Building Bazley's bound for ¹A′, ³A′ and ³A″ in He₂H³⁺ (triangle with sides R and 3R/2 at 120°, R = 1.25 bohr)

Two electrons move in the continuum around fixed nuclei: H is a distance R from He(1) and He(2) is 3R/2 from it, at an angle of 120°, where R = 1.25. In atomic units Ĥ = h₁ + h₂ + 1/r₁₂, with h = −∇²/2 − 1/r_H − 2/r_He(1) − 2/r_He(2). Energies omit the nuclear repulsion, 2/1.25 + 4/1.875 + 2/2.7243 ≈ 4.467. The point group is Cs, with H at (1.52, 0, 0), He(1) at (0.39, −0.53, 0) and He(2) at (−1.15, 0.53, 0). In each of the sectors ¹A′ (totally symmetric), ³A′ and ³A″ (transforming like z), the levels are E₀ ≤ E₁ ≤ …, with each multiplet counted once. Which configurations carry the lower bound on E₀?

Bounds are rounded outwards (lower ones down, upper ones up). Gaps and percentages come from the printed numbers.

The states of h below −0.598 are counted by the eigenvalues above 1 of its Birman–Schwinger kernel. Expanding that in 1950 Sturmians, with a bound on the rest, shows that eigenvalue number 30 is at most 0.982, so there are only 29: 19×a′ + 10×a″. Gaussian orbitals |i⟩ approximate those, and 10×a′ + 4×a″ more, marked °, allow for correlation. Bounds on their residuals prove h ≥ Σ eᵢ|i⟩⟨i| − 0.598(1 − P), where P projects on all 43. These are the main ones used below, with their radius about the centre of charge, their mean inverse distance from each kind of centre (which shows where they sit) and their e:

orbital | √⟨r²⟩ | ⟨1/r_H⟩ | ⟨1/r_He(1)⟩ | ⟨1/r_He(2)⟩ | e
1a′ | 1.06 | 0.78 | 1.79 | 0.74 | −3.949
2a′ | 1.43 | 0.49 | 0.82 | 1.82 | −3.335
3a′ | 1.75 | 1.13 | 0.85 | 0.46 | −2.191
1a″ | 1.80 | 0.52 | 0.68 | 0.55 | −1.913
4a′ | 2.0 | 0.65 | 0.68 | 0.59 | −1.779
5a′ | 2.2 | 0.44 | 0.67 | 0.60 | −1.570
2a″ | 2.4 | 0.46 | 0.49 | 0.54 | −1.350
7a′ | 3.0 | 0.34 | 0.43 | 0.56 | −1.310
4a″ | 3.7 | 0.32 | 0.38 | 0.32 | −1.005
10a′ | 3.9 | 0.38 | 0.38 | 0.33 | −0.934
10a″ | 6.2 | 0.21 | 0.23 | 0.21 | −0.616
20a′° | 3.0 | 0.54 | 0.69 | 0.94 | −0.527
26a′° | 3.1 | 0.41 | 0.73 | 1.20 | −0.205
14a″° | 3.3 | 0.48 | 0.85 | 0.51 | −0.115

Without repulsion a configuration has its bare energy, the sum of its e. A state with an electron outside P is only known to lie above −3.949 − 0.598 = −4.547, a ceiling on every bound from these orbitals. Bazley's projection restores part of the repulsion: by Cauchy–Schwarz, 1/r₁₂ is at least the operator that is (Q r₁₂ Q)⁻¹ on a set Q of configurations and 0 elsewhere, so that replacement lowers every level. A bound is set either by an eigenvalue of the matrix inside Q or by something left outside. Q starts from the lowest configuration. Each later step adds the lowest one outside if that holds the bound down, and otherwise the one that gains most at that step. The first few give a certificate: with their bare energies D on a diagonal and a rounded matrix M ≥ Q r₁₂ Q, completing squares in D + M⁻¹ − x leaves as many negative ones as there are eigenvalues below x. That is done with the exact M⁻¹ and shown rounded, without terms under 0.0005, and rounding M and x can leave it a little below the table's row for the same configurations. The conclusions use each table's last row, and not these short certificates.

¹A′ has 29·30/2 (a′⊗a′) + 14·15/2 (a″⊗a″) = 540 configurations. From above, 256 correlated Gaussians give −6.9964, which leaves 0.9016 to recover from bare (1a′)².

added to Q | its bare energy | bound set by | E₀ ≥ | recovered
(1a′)² | −3.949 − 3.949 = −7.898 | 1a′ 2a′ | −7.284 | 68.1%
1a′ 2a′ | −3.949 − 3.335 = −7.284 | Q's matrix | −7.114 | 87.0%
(2a′)² | −3.335 − 3.335 = −6.670 | Q's matrix | −7.099 | 88.6%
1a′ 3a′ | −3.949 − 2.191 = −6.140 | Q's matrix | −7.092 | 89.4%
1a′ 4a′ | −3.949 − 1.779 = −5.728 | Q's matrix | −7.085 | 90.2%
1a′ 5a′ | −3.949 − 1.570 = −5.519 | Q's matrix | −7.080 | 90.7%
(3a′)² | −2.191 − 2.191 = −4.382 | Q's matrix | −7.077 | 91.1%
all 540 |  | Q's matrix | −7.030 | 96.3%

For the first three, with x = −7.1:

rows of M | rows of M⁻¹, to four decimals | diagonal of D + M⁻¹ − x
1.253  −0.308  0.283 | 0.8638  0.1439  −0.1344 | 0.0658
−0.308  1.490  −0.384 | 0.1439  0.7459  0.1745 | 0.5619
0.283  −0.384  1.408 | −0.1344  0.1745  0.7848 | 1.2148

The quadratic form is about 1.215(v₃ − 0.111v₁ + 0.144v₂)² + 0.537(v₂ + 0.304v₁)² + 0.0013v₁². Outside Q nothing is below 1a′ 3a′ at −6.140, so E₀ ≥ −7.1, against the table's −7.099.

³A′ has 29·28/2 (a′⊗a′) + 14·13/2 (a″⊗a″) = 497 configurations. From above, 256 correlated Gaussians give −6.7464, which leaves 0.5376 to recover from bare 1a′ 2a′.

added to Q | its bare energy | bound set by | E₀ ≥ | recovered
1a′ 2a′ | −3.949 − 3.335 = −7.284 | Q's matrix | −6.798 | 90.4%
2a′ 4a′ | −3.335 − 1.779 = −5.114 | Q's matrix | −6.789 | 92.1%
1a′ 7a′ | −3.949 − 1.310 = −5.259 | Q's matrix | −6.786 | 92.6%
2a′ 3a′ | −3.335 − 2.191 = −5.526 | Q's matrix | −6.783 | 93.2%
2a′ 20a′° | −3.335 − 0.527 = −3.862 | Q's matrix | −6.781 | 93.6%
2a′ 10a′ | −3.335 − 0.934 = −4.269 | Q's matrix | −6.777 | 94.3%
1a′ 26a′° | −3.949 − 0.205 = −4.154 | Q's matrix | −6.776 | 94.5%
all 497 |  | Q's matrix | −6.761 | 97.3%

For the first three, with x = −6.79:

rows of M | rows of M⁻¹, to four decimals | diagonal of D + M⁻¹ − x
2.07  −0.34  −0.24 | 0.4979  0.0657  0.0343 | 0.0039
−0.34  2.46  0.22 | 0.0657  0.4178  −0.0249 | 2.0938
−0.24  0.22  3.06 | 0.0343  −0.0249  0.3313 | 1.8623

The quadratic form is about 2.094(v₂ + 0.031v₁ − 0.012v₃)² + 1.862(v₃ + 0.019v₁)² + 0.0011v₁². Outside Q nothing is below 1a′ 3a′ at −6.140, so E₀ ≥ −6.79, against the table's −6.786.

³A″ has 29·14 (a′⊗a″) = 406 configurations. From above, 256 correlated Gaussians give −5.3137, which leaves 0.5483 to recover from bare 1a′ 1a″.

added to Q | its bare energy | bound set by | E₀ ≥ | recovered
1a′ 1a″ | −3.949 − 1.913 = −5.862 | Q's matrix | −5.368 | 90.1%
1a′ 4a″ | −3.949 − 1.005 = −4.954 | Q's matrix | −5.360 | 91.6%
2a′ 2a″ | −3.335 − 1.350 = −4.685 | Q's matrix | −5.356 | 92.3%
1a″ 5a′ | −1.913 − 1.570 = −3.483 | Q's matrix | −5.352 | 93.0%
1a′ 14a″° | −3.949 − 0.115 = −4.064 | Q's matrix | −5.349 | 93.6%
1a′ 10a″ | −3.949 − 0.616 = −4.565 | Q's matrix | −5.346 | 94.1%
1a″ 4a′ | −1.913 − 1.779 = −3.692 | Q's matrix | −5.345 | 94.3%
all 406 |  | Q's matrix | −5.325 | 97.9%

For the first three, with x = −5.359:

rows of M | rows of M⁻¹, to four decimals | diagonal of D + M⁻¹ − x
2.03  −0.44  −0.26 | 0.5120  0.0610  0.0481 | 0.0090
−0.44  3.59  0.13 | 0.0610  0.2863  −0.0082 | 0.6913
−0.26  0.13  2.60 | 0.0481  −0.0082  0.3898 | 1.0638

The quadratic form is about 1.064(v₃ + 0.045v₁ − 0.008v₂)² + 0.691(v₂ + 0.089v₁)² + 0.0014v₁². Outside Q nothing is below 1a′ 2a″ at −5.299, so E₀ ≥ −5.359, against the table's −5.356.

Taking out of the full Q every configuration with an orbital of one symmetry lowers the bounds by:

orbitals | ¹A′ | ³A′ | ³A″
a′ | 0.868 (to bare (1a′)²) | 0.523 (to bare 1a′ 2a′) | 0.537 (to bare 1a′ 1a″)
a″ | 0.008 | 0.001 | 0.537 (to bare 1a′ 1a″)

The full bounds took 28 s. In the vector that attains each (uncertified), the slack comes from the projected repulsion and from replacing h by e. Those two parts reach from the unrounded bound up to that vector's own true energy, and so need not add up to the gap to the Gaussians' upper bound. That gap is also given relative to the ionization energy (the ion's ground energy, from a separate trial function, less this level's upper bound: −3.944 + 6.996 = 3.052 for ¹A′, −3.944 + 6.746 = 2.802 for ³A′, −3.944 + 5.313 = 1.369 for ³A″).

sector | leading weights | true − projected repulsion | ⟨h₁ + h₂⟩ − bare | gap
¹A′ | (1a′)² 0.833, 1a′ 2a′ 0.125, (2a′)² 0.030 | 0.7536 − 0.7257 = 0.0279 | 0.0111 | 0.0336 (1.1%)
³A′ | 1a′ 2a′ 0.995, 2a′ 4a′ 0.0015, 2a′ 3a′ 0.00092 | 0.5154 − 0.5124 = 0.0030 | 0.0117 | 0.0146 (0.52%)
³A″ | 1a′ 1a″ 0.969, 1a′ 4a″ 0.015, 1a′ 2a″ 0.0052 | 0.5112 − 0.5062 = 0.0050 | 0.0067 | 0.0113 (0.83%)